Lower bounds from smaller clusters, for charges (+2, +2, −1, −2) of masses (1.5, 1.5, 1, 1) in a plane

Four point charges move in a continuous plane, with H = Σ pᵢ²/2mᵢ + Σᵢ<ⱼ qᵢqⱼ/rᵢⱼ and ħ = 1. Particles 1 to 4 have charges +2, +2, −1, −2 and masses 1.5, 1.5, 1, 1. E is the bottom of the spectrum, at zero total momentum, with identical particles symmetric in space. Labels such as 13 name groups of particles. Bound E by splitting H.

Bounds are rounded outwards (lower ones down, upper ones up). Gaps, and percentages of them, come from the printed numbers.

If H is split into pieces, E is at least the sum of their ground energies. An attraction −g/r with kinetic energy νk²/2, where the momentum k is conjugate to the separation, has the ground energy −2g²/ν. An isolated pair has ν = 1/mᵢ + 1/mⱼ:
attracting pairs | g | ν | energy alone
13, 23 | 2 | 5/3 | −4.8
14, 24 | 4 | 5/3 | −19.2

Drop the repulsions (12, 34) and divide each particle's kinetic energy equally among its attractions. Rounded down, the pairs get ν₁₃ = ν₁₄ = ν₂₃ = ν₂₄ = 5/6, so E ≥ −2[2 × 4/(5/6) + 2 × 16/(5/6)] = −96.000. Better, particle 1 gives 0.08 to 13 and 0.92 to 14; 2 gives 0.08 to 23 and 0.92 to 24; 3 gives 0.5 to 13 and 0.5 to 23; 4 gives 0.5 to 14 and 0.5 to 24. Then ν₁₃ = ν₂₃ = 0.5533; ν₁₄ = ν₂₄ = 1.113, and E ≥ −2[2 × 4/0.5533 + 2 × 16/1.113] ≥ −86.420.

At zero total momentum p₁ can be eliminated, and any combination Σcₙpₙ with cⱼ − cᵢ = 1 (and c₁ = 0) is conjugate to the separation of i and j. A semidefinite program picks
k₁₃ = 0.346p₂ + p₃ + 0.239p₄, ν₁₃ = 0.945
k₁₄ = 0.627p₂ + 0.433p₃ + p₄, ν₁₄ = 1.405
k₂₃ = −0.346p₂ + 0.654p₃ − 0.107p₄, ν₂₃ = 0.945
k₂₄ = −0.627p₂ − 0.194p₃ + 0.373p₄, ν₂₄ = 1.405
To three decimals, Σνk² is 1.331p₂² + 1.665p₃² + 1.665p₄² + 1.331p₂·p₃ + 1.331p₂·p₄ + 1.333p₃·p₄, and twice the kinetic energy is 1.333p₂² + 1.667p₃² + 1.667p₄² + 1.333p₂·p₃ + 1.333p₂·p₄ + 1.333p₃·p₄. Unrounded, the latter minus the former is positive semidefinite. So E ≥ −2[2 × 4/0.945 + 2 × 16/1.405] ≥ −62.483.

A triple can also keep part of a repulsion. Each takes a positive part of the kinetic form, which fixes its three ν (rounded here, with their shares of the isolated values; the rest of each is spent in triples that lack that pair). Its energy is at least inf (hφ)/φ for its Hamiltonian h and any φ > 0 (Barta). Here log φ is a polynomial of 255 terms in compactified distances, and Bernstein expansions verify the infimum. With optimized shares:
134 (and likewise 234): potential −1.44/r₁₃ − 0.68/r₁₄ + 1/r₃₄, with ν₁₃ = 0.9058 (54%), ν₁₄ = 0.3064 (18%), ν₃₄ = 0.2512 (13%). Its pair 13 alone would have −4.578, and the triple is above −4.6654.
123: potential −0.56/r₁₃ − 0.56/r₂₃ + 0.32/r₁₂, with ν₁₃ = 0.4599 (28%), ν₂₃ = 0.4599 (28%), ν₁₂ = 0.0398 (3.0%). Its pair 13 alone would have −1.364, and the triple is above −2.3037.
124: potential −3.32/r₁₄ − 3.32/r₂₄ + 3.68/r₁₂, with ν₁₄ = 1.339 (80%), ν₂₄ = 1.339 (80%), ν₁₂ = 0.554 (42%). Its pair 14 alone would have −16.46, and the triple is above −18.2097.
So E ≥ −2 × 4.6654 − 2.3037 − 18.2097 ≥ −29.845.

From above, 200 correlated Gaussians give E ≤ −26.854, in ball arithmetic. Relative to that energy:
pieces | E ≥ | gap | seconds
pairs, equal shares | −96.000 | 257% | –
pairs, tuned shares | −86.420 | 222% | –
pairs, mixed momenta | −62.483 | 133% | 0.02
triples | −29.845 | 11% | 140
Thus −29.845 ≤ E ≤ −26.854, from the row for triples. Triples close 92% of the gap that pairs leave.

The rest is uncertified. The triples' own trial energies add up to −29.482, so up to about 12% of their gap comes from bounding them, and the rest from the splitting. With the repulsions dropped, the best triples would give about −60.1. In the Gaussian state the repulsion is 12.8 (12) and 6.24 (34), or 53% of the pairs' gap of 35.629. Each triple's mean in that state exceeds its bound. The last column is the loss, relative to |E|, of the best splitting without that triple and its copies.
triple | mean | excess, over all copies | loss without it
134 (×2) | −3.7140 | 1.9028 | 25%
123 | −1.9324 | 0.3713 | 0.79%
124 | −17.4942 | 0.7155 | 57%

The relaxations' optimal ⟨1/r⟩, beside the Gaussian state's:
pairs | coupling | pairs' optimum | triples' optimum | Gaussians
12 | +4 | dropped | 2.8 | 3.21
13, 23 | −2 | 8.47 | 4.9 | 4.06
14, 24 | −4 | 11.4 | 7.0 | 7.07
34 | +2 | dropped | 2.6 | 3.12